Bound states of a tree with six attractive vertices and two leads

The wires are AB, AC, AD, BE, DG, EF, FH, GI, IJ, IK, JL, LM of length 1; KN of length 2. Half-infinite leads start at A and C. A continuous ψ has the energy ∫ψ′² + Σαψ(vertex)², with α = −1 at D, E, H, I, K and N; α = 0 at A and M; α = 2 at B, C, F, G, J and L. Count the levels λ = −κ² below the continuum, and bound them.

Bounds on λ and κ are rounded outwards (lower ones down, upper ones up), and for the supersolution κ coth κℓ is rounded down and κ/sinh κℓ up. Percentages and factors come from the printed bounds, and are rounded up.

For given vertex values, named after the vertices, the least energy is approached with ψ linear on the wires and nearly constant on the leads:

3A² + 4B² + 3C² + D² + E² + 4F² + 4G² + 2I² + 4J² + K²/2 + 4L² + M² − N²/2 − 2AB − 2AC − 2AD − 2BE − 2DG − 2EF − 2FH − 2GI − 2IJ − 2IK − 2JL − KN − 2LM
= 3(C − A/3)² + (M − L)² + 3(L − J/3)² + (11/3)(J − 3I/11)² − (1/2)(N + K)² + (K − I)² + (8/11)(I − 11G/8)² + (21/8)(G − 8D/21)² + (13/21)(D − 21A/13)² + (41/39)(A − 39B/41)² + (125/41)(B − 41E/125)² + (84/125)(E − 125F/84)² + (211/84)(F − 84H/211)² − (84/211)H².

With two negative squares, there are exactly two negative levels.

Cutting every wire at its midpoint lowers all levels, and forcing ψ = 0 at a vertex's neighbours raises the lowest. Either way, each attractive vertex is left at the centre of a star, whose κ solves one equation.

vertex | cut star | pinned star
D, E | κ[2 tanh(κ/2)] = 1, κ ≤ 1.044 | unbound: Σ1/ℓ = 2 ≥ 1
H | κ[tanh(κ/2)] = 1, κ ≤ 1.544 | unbound: Σ1/ℓ = 1 ≥ 1
I | κ[3 tanh(κ/2)] = 1, κ ≤ 0.84 | unbound: Σ1/ℓ = 3 ≥ 1
K | κ[tanh(κ/2) + tanh(κ)] = 1, κ ≤ 0.888 | unbound: Σ1/ℓ = 3/2 ≥ 1
N | κ[tanh(κ)] = 1, κ ≤ 1.2 | κ[coth(2κ)] = 1, κ ≥ 0.957

So −2.39 ≤ λ₁ ≤ −0.915.

For given vertex values, the least energy plus κ²∫ψ² is a quadratic form. Its matrix Q has the diagonal α + κ×(leads) + Σκ coth κℓ and the off-diagonals −κ/sinh κℓ. At κ = 1.04, (κ coth κℓ, κ/sinh κℓ) is (1.336, 0.841) for ℓ = 1; (1.072, 0.264) for ℓ = 2. Rounded down and applied to (1, 1, 1, 2, 2, 1, 1, 3, 2, 1, 5, 1, 1, 20), Q gives

A: 5.048×1 − 0.841×(1 + 1 + 2) = 1.684
B: 4.672×1 − 0.841×(1 + 2) = 2.149
C: 4.376×1 − 0.841×1 = 3.535
D: 1.672×2 − 0.841×(1 + 1) = 1.662
E: 1.672×2 − 0.841×(1 + 1) = 1.662
F: 4.672×1 − 0.841×(2 + 3) = 0.467
G: 4.672×1 − 0.841×(2 + 2) = 1.308
H: 0.336×3 − 0.841×1 = 0.167
I: 3.008×2 − 0.841×(1 + 1 + 5) = 0.129
J: 4.672×1 − 0.841×(2 + 1) = 2.149
K: 1.408×5 − 0.841×2 − 0.264×20 = 0.078
L: 4.672×1 − 0.841×(1 + 1) = 2.99
M: 1.336×1 − 0.841×1 = 0.495
N: 0.072×20 − 0.264×5 = 0.12

Such a positive vector with no negative row (a supersolution) makes Q positive semidefinite, so λ₁ ≥ −1.0816. In general Q has one negative pivot for each level below −κ². Take the pivots from A to N.

At κ = 1.03 they are 5.02, 4.52, 4.22, 1.51, 1.50, 4.19, 4.19, 0.161, 2.82, 4.41, 1.13, 4.50, 1.17, 0.00089, and at 1.029 the negative one is N's −0.00025, so −1.0609 ≤ λ₁ ≤ −1.0588.
At κ = 0.817 they are 4.46, 4.25, 3.84, 1.23, 1.24, 3.78, 3.77, 0.00012, 2.41, 4.09, 0.735, 4.22, 1.02, −0.268, and at 0.816 the negative ones are H's −0.00060 and N's −0.27, so −0.6675 ≤ λ₂ ≤ −0.6658.

Against those upper bounds, κ² of the deepest cut stars overstates the binding energies by at most a factor of 2.3 and a factor of 2.2, and the supersolution, with κ set just above the numerical ground state's, overstates the first by at most 2.2%.